H at 3 bohr from a hard wall, in a magnetic field of 1: a two-sided bound from Temple's inequality, and the terms that raise the lower bound

An electron moves at distance r from a nucleus of charge 1 fixed at the origin. A magnetic field of strength 1 is parallel to z. In the symmetric gauge, and with spin left out, it adds 1²/8 times the squared distance from the axis. A hard wall confines it to z ≥ −3. E is the lowest level with angular momentum 0 about the z axis. In atomic units
  H = −∇²/2 + V, with V = (r² − z²)/8 − 1/r.
The task is to bound E from both sides, without a basis set. Proved bounds are rounded outwards at each step, starting from unrounded values. The window and the final percentages come from the printed energies, and a number after “at most” is rounded up.

The configurations are |z| ≤ r with z ≥ −3. The lowest state is unique and has no nodes, so it is a function of r and z. With Δ = ∇²,
  |∇r|² = 1, |∇z|² = 1, ∇r·∇z = z/r, Δr = 2/r, Δz = 0.

Let E₁ be the next level among states of this form, or the start of their continuum if there is none. On these states (H − E)(H − E₁) ≥ 0, as no level lies between. For a trial state with mean ⟨H⟩ < E₁ and variance σ² = ⟨H²⟩ − ⟨H⟩², that gives
  ⟨H⟩ − σ²/(E₁ − ⟨H⟩) ≤ E ≤ ⟨H⟩ (Temple's inequality).
E₁ may be replaced by a proved lower bound that is still above ⟨H⟩, but not by a variational estimate, which is too high. So first bound E₁ from below.

Leaving out the wall can only lower each level. Share the kinetic energy between K = −κ∇²/2 − 1/r and L = −η²∇²/2 + (r² − z²)/8, with κ + η² = 1.
Take K first. This is hydrogen-like, with levels −1/(2κn²), and among all states with this angular momentum about the axis there is one with n = 1 below those with n = 2. So its two lowest levels are at least K₀ = −1/(2κ) and K₁ = −1/(8κ).
Now take L. This is an oscillator with frequencies 0.5η across the axis and 0 along it. Motion along the axis is free, so the spectrum is continuous from its lowest point. So its two lowest levels are at least L₀ = 0.5η and L₁ = 0.5η.
By Weyl's inequality, E₁ is at least K₁ + L₀ and at least K₀ + L₁. Scan η from 0 to 0.95 in steps of 0.05. Some of the results, including the best, are:
  η | K₁ + L₀ | K₀ + L₁
  0 | −0.125 | −0.500
  0.3 | 0.012 | −0.400
  0.6 | 0.104 | −0.482
  0.9 | −0.208 | −2.182
  0.65 | 0.108 | −0.541
The best is η = 0.65, which proves E₁ ≥ 0.108.

So use E₁ ≥ 0.108. Now take ψ = wP exp(−S), where w = 3 + z vanishes on the wall. For any function g,
  H(g exp(−S)) = (Wg + ∇S·∇g − Δg/2) exp(−S), with W = V + ΔS/2 − |∇S|²/2.
The variance is the mean square of Hψ/ψ − ⟨H⟩, the deviation of the local energy. Each round shows how much of it lies in a few regions, but chooses its term by scanning a fixed list of 18 terms for P and 3 for S, with S limited to three terms in all. A constant in a denominator is tried at two values, and the better is used. Terms are ranked by the lower bound that they give. The best term, one of the next four, the one with the lowest ⟨H⟩ and a few drawn at random are shortlisted and optimized more thoroughly, and the best of them is kept. A large variational calculation, which is no part of the proof, is done first to set the regions and the constants, to measure gains and to judge when to stop.
The tables below are only computed. Those of the shortlists use unrounded values, and leave out near-ties with the best. For each state that is kept, P is optimized again after S is rounded, and ⟨H⟩ and σ² are enclosed by quadrature with rigorous error bounds.

Start with S = 1.15r and P = 1.
Then ⟨H⟩ ≈ −0.2480 and σ² ≤ 0.109. Temple's correction is at most 0.109/0.355 ≤ 0.308, which proves −0.556 ≤ E ≤ −0.247.

Round 1. Of four regions, which may overlap, those with the most variance are:
  region | probability | share of σ² | mean deviation there
  r < 0.43 | 7% | 15% | 0.18
  r > 2.1 | 17% | 46% | 0.33
  z > 1.2 | 17% | 21% | 0.15
With all the parameters optimized again for each shortlisted term:
  term | its coefficient | ⟨H⟩ | σ² | lower bound
  z in S | 0.32 | −0.2882 | 0.0766 | −0.482
  r² − z² in S | 0.12 | −0.2711 | 0.0426 | −0.383
  z²/(0.5 + r) in P | 0.16 | −0.2452 | 0.102 | −0.533
  1/(2 + r − z) in P | −0.76 | −0.2776 | 0.0701 | −0.459
  z⁴ in P | no gain (meaning under about 1% of what is left to gain)
  z³/r in P | no gain
Keep r² − z² in S, although z in S gives a lower ⟨H⟩. Rounded, S = 0.98r + 0.12(r² − z²) and P = 1.
Then ⟨H⟩ ≈ −0.2715 and σ² ≤ 0.0425. Temple's correction is at most 0.0425/0.379 ≤ 0.113, which proves −0.385 ≤ E ≤ −0.271.

Round 2. Of four regions, which may overlap, those with the most variance are:
  region | probability | share of σ² | mean deviation there
  r > 2.1 | 15% | 19% | 0.15
  z < −1.1 | 2% | 16% | −0.52
  z > 1.2 | 21% | 21% | 0.20
With all the parameters optimized again for each shortlisted term:
  term | its coefficient | ⟨H⟩ | σ² | lower bound
  z in P | −0.27 | −0.32045 | 0.00790 | −0.3389
  z in S | 0.32 | −0.32560 | 0.00305 | −0.3326
  z⁴ in P | no gain
  1/(2 + r − z) in P | −0.50 | −0.29264 | 0.0284 | −0.3635
  r² in P | no gain
Keep z in S. Rounded, S = 0.976r + 0.13(r² − z²) + 0.32z and P = 1.
Then ⟨H⟩ ≈ −0.325590 and σ² ≤ 0.00307. Temple's correction is at most 0.00307/0.433 ≤ 0.00710, which proves −0.33270 ≤ E ≤ −0.32559.

Round 3. Of four regions, which may overlap, those with the most variance are:
  region | probability | share of σ² | mean deviation there
  r < 0.43 | 8% | 8% | 0.018
  r > 2.1 | 8% | 69% | within ±0.005
  z < −1.1 | 7% | 64% | −0.08
With all the parameters optimized again for each shortlisted term:
  term | its coefficient | ⟨H⟩ | σ² | lower bound
  z²/r in P | −0.0073 | −0.32558 | 0.00299 | −0.3325
  z³ in P | −0.014 | −0.32504 | 0.00255 | −0.3309
  1/(2 + r) in P | 0.79 | −0.32589 | 0.00231 | −0.3312
  1/(3 + r²) in P | −0.37 | −0.32591 | 0.00238 | −0.3314
  1/(2 + r − z) in P | 0.13 | −0.32596 | 0.00277 | −0.3323
Keep z³ in P, although 1/(2 + r − z) in P gives a lower ⟨H⟩. Rounded, S = 0.98r + 0.13(r² − z²) + 0.34z and P = 1 − 0.015z³.
Then ⟨H⟩ ≈ −0.324833 and σ² ≤ 0.00265. Temple's correction is at most 0.00265/0.432 ≤ 0.00614, which proves −0.33098 ≤ E ≤ −0.32483.

Round 4. Of four regions, which may overlap, those with the most variance are:
  region | probability | share of σ² | mean deviation there
  r > 2.1 | 7% | 68% | −0.01
  z < −1.1 | 8% | 21% | −0.004
  z > 1.2 | 6% | 43% | −0.07
With all the parameters optimized again for each shortlisted term:
  term | its coefficient | ⟨H⟩ | σ² | lower bound
  z⁴ in P | 0.0039 | −0.326303 | 0.00142 | −0.32957
  z³/r in P | 0.0073 | −0.324930 | 0.00257 | −0.33087
  z²/(0.5 + r) in P | −0.0085 | −0.324887 | 0.00259 | −0.33088
  z²/r in P | −0.0081 | −0.324921 | 0.00251 | −0.33072
  1/(2 + r) in P | 0.66 | −0.325945 | 0.00165 | −0.32975
  z² in P | 0.014 | −0.325839 | 0.00206 | −0.33059
  rz² in P | 0.0099 | −0.326335 | 0.00157 | −0.32995
Keep z⁴ in P, although rz² in P gives a lower ⟨H⟩. Rounded, S = 0.977r + 0.13(r² − z²) + 0.33z and P = 1 − 0.013z³ + 0.004z⁴.
Then ⟨H⟩ ≈ −0.326272 and σ² ≤ 0.00145. Temple's correction is at most 0.00145/0.434 ≤ 0.00335, which proves −0.32963 ≤ E ≤ −0.32627.

Round 5. Of four regions, which may overlap, those with the most variance are:
  region | probability | share of σ² | mean deviation there
  r < 0.43 | 8% | 16% | 0.020
  r > 2.1 | 8% | 51% | 0.025
  z > 1.2 | 7% | 21% | −0.033
With all the parameters optimized again for each shortlisted term:
  term | its coefficient | ⟨H⟩ | σ² | lower bound
  r²z² in P | −0.0025 | −0.326300 | 0.00134 | −0.32939
  1/(3 + r²) in P | −0.39 | −0.326544 | 7.03×10⁻⁴ | −0.32816
  rz in P | 0.0070 | −0.326360 | 0.00137 | −0.32952
  1/(0.5 + r + z) in P | 0.0052 | −0.326385 | 0.00129 | −0.32936
  rz² in P | no gain
  z² in P | no gain
Keep 1/(3 + r²) in P. Rounded, S = r + 0.138(r² − z²) + 0.33z and P = 1 − 0.01z³ + 0.004z⁴ − 0.38/(3 + r²).
Then ⟨H⟩ ≈ −0.326528 and σ² ≤ 7.25×10⁻⁴. Temple's correction is at most 7.25×10⁻⁴/0.434 ≤ 0.00168, which proves −0.32821 ≤ E ≤ −0.32652.

Round 6. Of four regions, which may overlap, those with the most variance are:
  region | probability | share of σ² | mean deviation there
  r > 2.1 | 8% | 62% | 0.013
  z < −1.1 | 8% | 25% | 0.013
  z > 1.2 | 8% | 27% | −0.006
With all the parameters optimized again for each shortlisted term:
  term | its coefficient | ⟨H⟩ | σ² | lower bound
  z²/(0.5 + r) in P | −0.030 | −0.326601 | 4.39×10⁻⁴ | −0.32761
  r³ in P | −0.0046 | −0.326516 | 5.51×10⁻⁴ | −0.32778
  1/(2 + r + z) in P | −0.057 | −0.326515 | 6.85×10⁻⁴ | −0.32809
  z in P | 0.14 | −0.326656 | 4.86×10⁻⁴ | −0.32777
  z/(0.5 + r) in P | no gain
Keep z²/(0.5 + r) in P, although z in P gives a lower ⟨H⟩. Rounded, S = 0.998r + 0.146(r² − z²) + 0.33z and P = 1 − 0.012z³ + 0.004z⁴ − 0.47/(3 + r²) − 0.03z²/(0.5 + r).
Then ⟨H⟩ ≈ −0.326596 and σ² ≤ 4.43×10⁻⁴. Temple's correction is at most 4.43×10⁻⁴/0.434 ≤ 0.00103, which proves −0.32763 ≤ E ≤ −0.32659.

Round 7. Of four regions, which may overlap, those with the most variance are:
  region | probability | share of σ² | mean deviation there
  r > 2.1 | 8% | 73% | −0.013
  z < −1.1 | 8% | 23% | 0.005
  z > 1.2 | 7% | 53% | −0.034
With all the parameters optimized again for each shortlisted term:
  term | its coefficient | ⟨H⟩ | σ² | lower bound
  rz in P | 0.0072 | −0.326669 | 3.82×10⁻⁴ | −0.32755
  1/(2 + r − z) in P | no gain
  r³ in P | no gain
  1/(1 + r²) in P | 0.029 | −0.326658 | 3.67×10⁻⁴ | −0.32750
  z³/r in P | 0.0064 | −0.326634 | 4.02×10⁻⁴ | −0.32756
  1/(2 + r) in P | 1.8 | −0.326764 | 2.07×10⁻⁴ | −0.32724
Keep 1/(2 + r) in P. Rounded, S = 0.75r + 0.182(r² − z²) + 0.33z and P = 1 − 0.013z³ + 0.003z⁴ − 0.25/(3 + r²) − 0.12z²/(0.5 + r) + 1.8/(2 + r).
Then ⟨H⟩ ≈ −0.3267552 and σ² ≤ 2.14×10⁻⁴. Temple's correction is at most 2.14×10⁻⁴/0.434 ≤ 4.94×10⁻⁴, which proves −0.327250 ≤ E ≤ −0.326755.
Only seven rounds were planned, so stop here.

The window is 5.0×10⁻⁴ wide. The large variational calculation gives E ≈ −0.326881 and E₁ ≤ 0.289 (computed). So 75% of the window lies below E, and a better bound on E₁ could cut Temple's correction by at most 30%.